Weighted clusters for the spin-1/2 ring-exchange model on a modulated square lattice, J = (0.3, 0.6, 1, 1), K = 0.05

Spins 1/2 sit on an infinite square lattice with a periodic pattern of couplings. Its 2D cell has nine sites (A1 to A4, B1 to B4, C), and B2(0,1) is B2 shifted by (0,1) cells. Each cell's 18 bonds form four symmetry classes:
class 1, J₁ = 0.3: A1–A3, A2–A4 (making dimers)
class 2, J₂ = 0.6: B1–B2, B1–B3, B2–B4, B3–B4 (making squares)
class 3, J₃ = 1: A1–B1, A1–B2(0,1), A2–B1, A2–B3(−1,0), A3–B3, A3–B4(0,1), A4–B2, A4–B4(−1,0) (making octagons)
class 4, J₄ = 1: A1–C, A2–C, A3–C(1,0), A4–C(0,−1) (making four-arm stars)
H = Σ J Sᵢ·Sⱼ + K Σ R counts each bond once, with K = 0.05 and ħ = 1. Each cell has a term R on the ring B1–B2–B4–B3. It is the cyclic permutation of the four spins plus its inverse. Bound the ground-state energy per site, e.

Bounds are rounded outwards (lower ones down, upper ones up). Unless stated otherwise, gaps and percentages come from the printed numbers.

Let c₁, c₂, c₃, c₄ be the means of ⟨S·S⟩ over each class and r that of ⟨R⟩ over the rings. Then e = (1/15)c₁ + (4/15)c₂ + (8/9)c₃ + (4/9)c₄ + (1/180)r. One bond has S·S = −3/4, 1/4 at total spin 0, 1, with levels −0.225, 0.075 in class 1; −0.45, 0.15 in class 2; −0.75, 0.25 in classes 3 and 4. R lies between −2 and 2. Term by term, e ≥ −(2/9) × 0.225 − (4/9) × 0.45 − (4/3) × 0.75 − (1/9) × 0.1 > −1.2612.

Any state bounds e from above. These repeat a unit along the given cell vectors, perhaps with commuting or disjoint gates on top, so that interval arithmetic can evaluate them on the infinite lattice.
optimized unit | repeated by | e ≤
18 unentangled spins | (1,1) (1,−1) | −0.4166
two 9-site clusters | (1,1) (1,−1) | −0.5574
two 9-site clusters joined by four 4-site and one 2-site gate | (1,1) (1,−1) | −0.5708

For Anderson's cluster bound, spread one cell's total couplings, 0.6 for c₁, 2.4 for c₂, 8 for c₃, 4 for c₄ and 0.05 for r, over the matching terms in a cluster, to make an operator W. Averaged over its symmetry copies, ⟨W⟩ = 9e in the ground state, so e ≥ λ/9 for its lowest eigenvalue λ. The weights can be tuned, and other terms added with weights that cancel over equivalent places, since neither changes that average. These are five of 35 clusters tried with tuned weights, each the best trade-off of bound and simplicity in its size range, except III, picked as a weaker contrast:
I, a class-3 bond with its six neighbours and two further sites: A1, B1, A2, C, A3, B3, B2, B2(0,1), A4(0,1), B4
II, a class-3 bond with its six neighbours and four further sites: A1, B1, A2, C, A3, B3, B2, B2(0,1), A4, A4(0,1), B4, B3(−1,0)
III, a class-1 bond with its six neighbours and four further sites: A1, A3, C, C(1,0), B1, B3, B2(0,1), B4(0,1), B2, B4, B1(0,1), B3(0,1)
IV, B1 with its four neighbours and eight further sites: B1, A1, A2, C, B2, B3, B4, A3, A4, B2(0,1), B3(−1,0), A3(−1,0), A4(0,1)
V, a class-1 bond with its six neighbours and eight further sites: A1, A3, C, C(1,0), B1, B3, B2(0,1), B4(0,1), A2, A2(1,0), A4(0,1), A4(1,1), B2, B4, B1(0,1), B3(0,1)

The table has certified lower bounds on e, with the number of free weights in brackets. The gap is from a row's best bound to the best trial state's energy, relative to 0.5722, that state's depth below the infinite-temperature energy 1/720.
cluster | sites | bonds by class | equal weights | tuned weights | added pair terms | added four-site terms | gap | seconds
I | 10 | 1+4+5+3 | −0.7219 | −0.6333 (9) | −0.6208 (22) | not run | 8.7% | 0.5
II | 12 | 2+4+7+3 | −0.6765 | −0.6210 (12) | −0.6063 (39) | not run | 6.2% | 3
III | 12 | 1+8+4+2 | −0.6579 | −0.6482 (2) | −0.6475 (3) | −0.6474 (9) | 13% | 0.6
IV | 13 | 2+4+8+4 | −0.6716 | −0.6129 (5) | −0.6034 (16) | not run | 5.7% | 2
V | 16 | 1+8+8+6 | −0.6731 | −0.6149 (4) | −0.6069 (8) | not run | 6.3% | 26
On IV, tuned weights close 58% of the gap from −0.6716 and added pair terms 9.4%. The 10 sites of I beat the 12 of III by 0.0266.

Number the sites of IV from 1 to 13. Each row's terms share its weight evenly.
for | terms | equal weight | mean in a ground state of that W | tuned weight
c₁ | 2–8, 3–9 | 0.6 | −0.157 | 0.6
c₂ | 1–5, 1–6 | 1.2 | −0.185 | 2.2
c₂ | 5–7, 6–7 | 1.2 | −0.287 | 0.2
c₃ | 1–2, 1–3 | 2 | −0.419 | 5.1
c₃ | 2–10, 3–11 | 2 | −0.372 | 2.3
c₃ | 5–9, 6–8 | 2 | −0.624 | 0.2
c₃ | 10–13, 11–12 | 2 | −0.574 | 0.4
c₄ | 2–4, 3–4 | 2 | −0.356 | 2.8
c₄ | 4–12, 4–13 | 2 | −0.344 | 1.2
r | 1–5–7–6 | 0.05 | −0.081 | 0.05
Equal weights let c₃ be −0.624 on 5–9 but −0.372 on the equivalent 2–10. Tuning gives these two terms the weights 0.10 and 1.2, and both means become −0.406 in a mixture of the tuned W's lowest states. For total Sᶻ = 1/2, 3/2, 5/2, 7/2, 9/2, W's lowest levels are −5.5166, −5.4128, −5.2159, −4.7587, −4.0152, and no other sector goes below the least of them. With these rounded weights, interval Cholesky factorization proves W ≥ −5.5167, so e ≥ −0.6130. The table's −0.6129 comes from a separate certificate, with the weights tuned to seven decimals.

That optimum still tells apart operators that the lattice makes equivalent. Added terms equalize the sets (a), (b) and (c) in turn, each the best of up to four tried, using four of the eleven further free weights.
set | added terms | mean just before its turn | weight
(a) | S·S on 1–7 | 0.155 | −0.57
(a) | S·S on 5–6 | 0.243 | 0.57
(b) | S·S on 2–9, 3–8 | −0.180 | 0.21
(b) | S·S on 8–13, 9–12 | −0.278 | −0.21
(c) | S·S on 1–12, 1–13 | −0.196 | 0.33
(c) | S·S on 2–11, 3–10 | −0.209 | −0.04
(c) | S·S on 10–12, 11–13 | −0.267 | −0.29
The ten earlier weights are now 0.6, 2.41, −0.01, 5.49, 2.27, 0.03, 0.21, 2.81, 1.19, 0.05. With this rounding, W ≥ −5.4581, so e ≥ −0.6065, a gain of 0.0065. With unrounded weights, the three steps bring 65%, 17% and 18% of the gain. The table's −0.6034 comes from a separate certificate, with all 16 free weights tuned to seven decimals.

The best lower bound is the table's entry for IV with added pair terms, whose certificate isn't printed. So −0.6034 ≤ e ≤ −0.5708, which is 0.1542 to 0.1868 below the unentangled state's −0.4166. Diagonalizing 18 sites with periods (1,1) (1,−1) gives an uncertified −0.5951.
uncertified mean | optimum of cluster IV | best trial state | difference × coefficient in e
c₁ | −0.2115 | −0.1521 | 0.0040
c₂ | −0.2906 | −0.2278 | 0.0167
c₃ | −0.3992 | −0.3885 | 0.0095
c₄ | −0.3528 | −0.3474 | 0.0024
r | −0.0060 | −0.0444 | −0.0002
The last column adds up to 0.0324, which differs from cluster IV's gap of 0.0326 owing to rounding.

Retuning cluster IV, without added terms, at other values of K gives these bounds, beside some of its uncertified means:
K | e ≥ | r
−0.55 | −0.6532 | 0.96
−0.35 | −0.6339 | 0.77
−0.15 | −0.6196 | 0.50
0.25 | −0.6183 | −0.56
0.45 | −0.6356 | −0.95
0.85 | −0.6864 | −1.29
Used as a trial state at another K, the original ground state has energy e + ((1/9)r)(K − 0.05), which can't be below that row's bound. Since e ≤ −0.5708, K = 0.85 gives r ≥ (−0.6864 + 0.5708)/(4/45) ≥ −1.301 and K = −0.55 gives r ≤ (−0.6532 + 0.5708)/(−1/15) ≤ 1.236.